From D towards DQG, one inequality at a time: HCAsH, (7e, 7o)

The model geometry is planar Cs, with these bond lengths in Å: C–As 1.75; C–H1 1.09; As–H2 1.54. Angles: H1–C–As 139°, H2–As–C 96°. Dihedral: H1–C–As–H2 180°. H is the Coulomb Hamiltonian of 7 electrons in the 7 natural orbitals of a ²A′ CASSCF/cc-pVDZ solution, with 17 inner orbitals (13 a′, 4 a″) kept full. This finite model is defined by its integrals in double precision, and its lower bounds say nothing about the continuum.

Orbitals (Cs labels; main atomic weights):
1 (a′): σ(C–H1); H1 1s 41%, C 2p 34%
2 (a′): σ(As–H2); As 4p 49%, H2 1s 44%
3 (a″): π(C–As); As 4p 52%, C 2p 47%
4 (a′): on C; C 2p 81%, C 2s 10%
5 (a″): π*(C–As); C 2p 53%, As 4p 47%
6 (a′): σ*(As–H2); H2 1s 43%, As 4p 42%
7 (a′): σ*(C–H1); H1 1s 51%, C 2p 25%

The determinant Φ with occupations |2221000⟩ and unpaired spins up lies at −2273.0860 hartree. E is H's lowest doublet eigenvalue, in millihartree (mEh) from there, and −E will be called the correlation energy. Starting from the D lower bound, how much does each short violated inequality of type Q or G buy?

Energy bounds are rounded outwards (lower ones down, upper ones up). The gaps and percentages that follow come from the printed numbers.

⟨H⟩ is linear in the one- and two-electron density matrices (the moments), so its minimum under conditions that every state obeys is a lower bound, here certified in interval arithmetic. The minimizing moments are called the optimum. With annihilators a, occupations n = a†a and their total N, ⟨B†B⟩ ≥ 0 for any linear combination B of monomials aa (D), a†a† (Q) or a†a (G). With S_z = S = 1/2, the sum rules are ⟨X(N↑ − 4)⟩ = ⟨X(N↓ − 3)⟩ = ⟨XS₊⟩ = 0 for X = 1 or a†a.

Full CI (404 ²A′ functions) gives a state Ψ with the leading weights |2221000⟩ 0.884, |2201200⟩ 0.058, |2211100⟩ 0.024, |2021020⟩ 0.0096, |0221002⟩ 0.0054, |1211101⟩ 0.0025 and occupations 1.979, 1.967, 1.848, 1.002, 0.153, 0.031, 0.020. Ψ proves E ≤ −74.47 and is numerically exact, so a lower bound's gap to that is its own slack. D gives E ≥ −3459.6, a gap of 4546% of the correlation energy, and DQG gives E ≥ −81.71 (9.7%, in 0.8 s). Each step below finds a few monomials that expose a violation in the last optimum, imposes the condition on all their combinations (a small block of its matrix), and minimizes again. Progress is given as a share of the way from D to DQG. Moments are uncertified, and those of the D optimum include the occupations 3.410, 3.291, 0.000, 0.111, 0.000, 0.103, 0.084.

Step 1. The optimum violates G on orbitals 1 [σ(C–H1)] and 2 [σ(As–H2)]. For B = a†₁↑a₂↓, B†B = (1−n₁↑)n₂↓ = n₂↓ − n₁↑n₂↓ has the mean 0.009 in Ψ, but −3.684 in that optimum. Then E ≥ −2840.7, up by 618.9, and 18% of the way.

Step 2. The optimum violates G on orbitals 1 [σ(C–H1)] and 2 [σ(As–H2)]. For B = a†₂↑a₁↓, B†B = n₁↓(1−n₂↑) = n₁↓ − n₁↓n₂↑ has the mean 0.013 in Ψ, but −3.440 in that optimum. Then E ≥ −2364.2, up by 476.5, and 32% of the way.

Step 3. The optimum violates G on orbitals 1 [σ(C–H1)] and 3 [π(C–As)]. For B = a†₁↑a₃↓, B†B = (1−n₁↑)n₃↓ = n₃↓ − n₁↑n₃↓ has the mean 0.008 in Ψ, but −2.629 in that optimum. Then E ≥ −2219.2, up by 145.0, and 37% of the way.

Step 4. The optimum violates G on orbitals 1 [σ(C–H1)] and 6 [σ*(As–H2)]. For B = a†₁↑a₆↓, B†B = (1−n₁↑)n₆↓ = n₆↓ − n₁↑n₆↓ has the mean 0.001 in Ψ, but −1.572 in that optimum. Then E ≥ −2170.1, up by 49.1, and 38% of the way.

Step 5. The optimum violates G on orbitals 1 [σ(C–H1)] and 2 [σ(As–H2)]. For B = a†₁↓a₂↓, B†B = (1−n₁↓)n₂↓ = n₂↓ − n₁↓n₂↓ has the mean 0.011 in Ψ, but −1.291 in that optimum. Then E ≥ −2089.0, up by 81.1, and 41% of the way.

Step 6. The optimum violates G on orbitals 1 [σ(C–H1)], 2 [σ(As–H2)], 3 [π(C–As)] and 5 [π*(C–As)]. Take B₁ = a†₂↑a₅↓ and B₂ = a†₁↑a₃↓.
rounded mean of | Ψ | after step 5
B₁†B₁ = (1−n₂↑)n₅↓ = n₅↓ − n₂↑n₅↓ | 0.001 | 0.146
B₂†B₂ = (1−n₁↑)n₃↓ = n₃↓ − n₁↑n₃↓ | 0.008 | 0.000
B₁†B₂ = a†₅↓a₂↑a†₁↑a₃↓ = −a†₁↑a†₅↓a₃↓a₂↑ | 0.000 | 1.390
In the last column B₂ has a mean square of about zero, which by Cauchy–Schwarz leaves no room for such a cross term. For B = B₁ − B₂, ⟨B†B⟩ = 0.146 + 0.000 − 2×1.390 = −2.634, against 0.009 in Ψ. Then E ≥ −2034.9, up by 54.1, and 42% of the way.

Step 7. The optimum violates G on orbitals 1 [σ(C–H1)], 3 [π(C–As)] and 5 [π*(C–As)]. Take B₁ = a†₁↓a₃↑ and B₂ = a†₁↓a₅↑.
rounded mean of | Ψ | after step 6
B₁†B₁ = (1−n₁↓)n₃↑ = n₃↑ − n₁↓n₃↑ | 0.009 | −0.327
B₂†B₂ = (1−n₁↓)n₅↑ = n₅↑ − n₁↓n₅↑ | 0.002 | −0.337
B₁†B₂ = (1 − n₁↓)a†₃↑a₅↑ | 0.001 | 0.910
The last column's −0.337 for B₂ is already impossible, and the cross term makes it worse. For B = B₁ − B₂, ⟨B†B⟩ = −0.327 − 0.337 − 2×0.910 = −2.484, against 0.009 in Ψ. Then E ≥ −1969.3, up by 65.6, and 44% of the way.

Step 8. The optimum violates G on orbitals 1 [σ(C–H1)] and 2 [σ(As–H2)]. For B = a†₂↑a₁↑, B†B = n₁↑(1−n₂↑) = n₁↑ − n₁↑n₂↑ has the mean 0.014 in Ψ, but −1.357 in that optimum. Then E ≥ −1965.5, up by 3.8, and 44% of the way.

Step 9. The optimum violates G on orbitals 1 [σ(C–H1)] and 6 [σ*(As–H2)]. For B = a†₁↓a₆↑, B†B = (1−n₁↓)n₆↑ = n₆↑ − n₁↓n₆↑ has the mean 0.001 in Ψ, but −1.159 in that optimum. Then E ≥ −1801.7, up by 163.8, and 49% of the way.

Step 10. The optimum violates G on orbitals 2 [σ(As–H2)] and 3 [π(C–As)]. For B = a†₂↓a₃↑, B†B = (1−n₂↓)n₃↑ = n₃↑ − n₂↓n₃↑ has the mean 0.016 in Ψ, but −0.783 in that optimum. Then E ≥ −1773.7, up by 28.0, and 50% of the way.

Some later steps, taken in the same way:
step | type | the block's lowest eigenvalue | E ≥ | of the way | gap over −E
15 | Q | −0.73 | −1643.7 | 54% | 2107%
20 | G | −0.92 | −1433.7 | 60% | 1825%
30 | G | −0.46 | −1250.2 | 65% | 1579%
40 | G | −0.34 | −1168.1 | 68% | 1469%

At step 10, withdrawing the block of step 1, 2, 3, 4, 5, 6, 7, 8, 9 or 10 would cost 620.1, 349.2, under 0.1, 23.7, 5.1, 36.5, 244.5, 10.6, 155.0 or 28.0 mEh. After step 40, the whole matrices still have an eigenvalue of −1.0 in Q and −3.5 in G.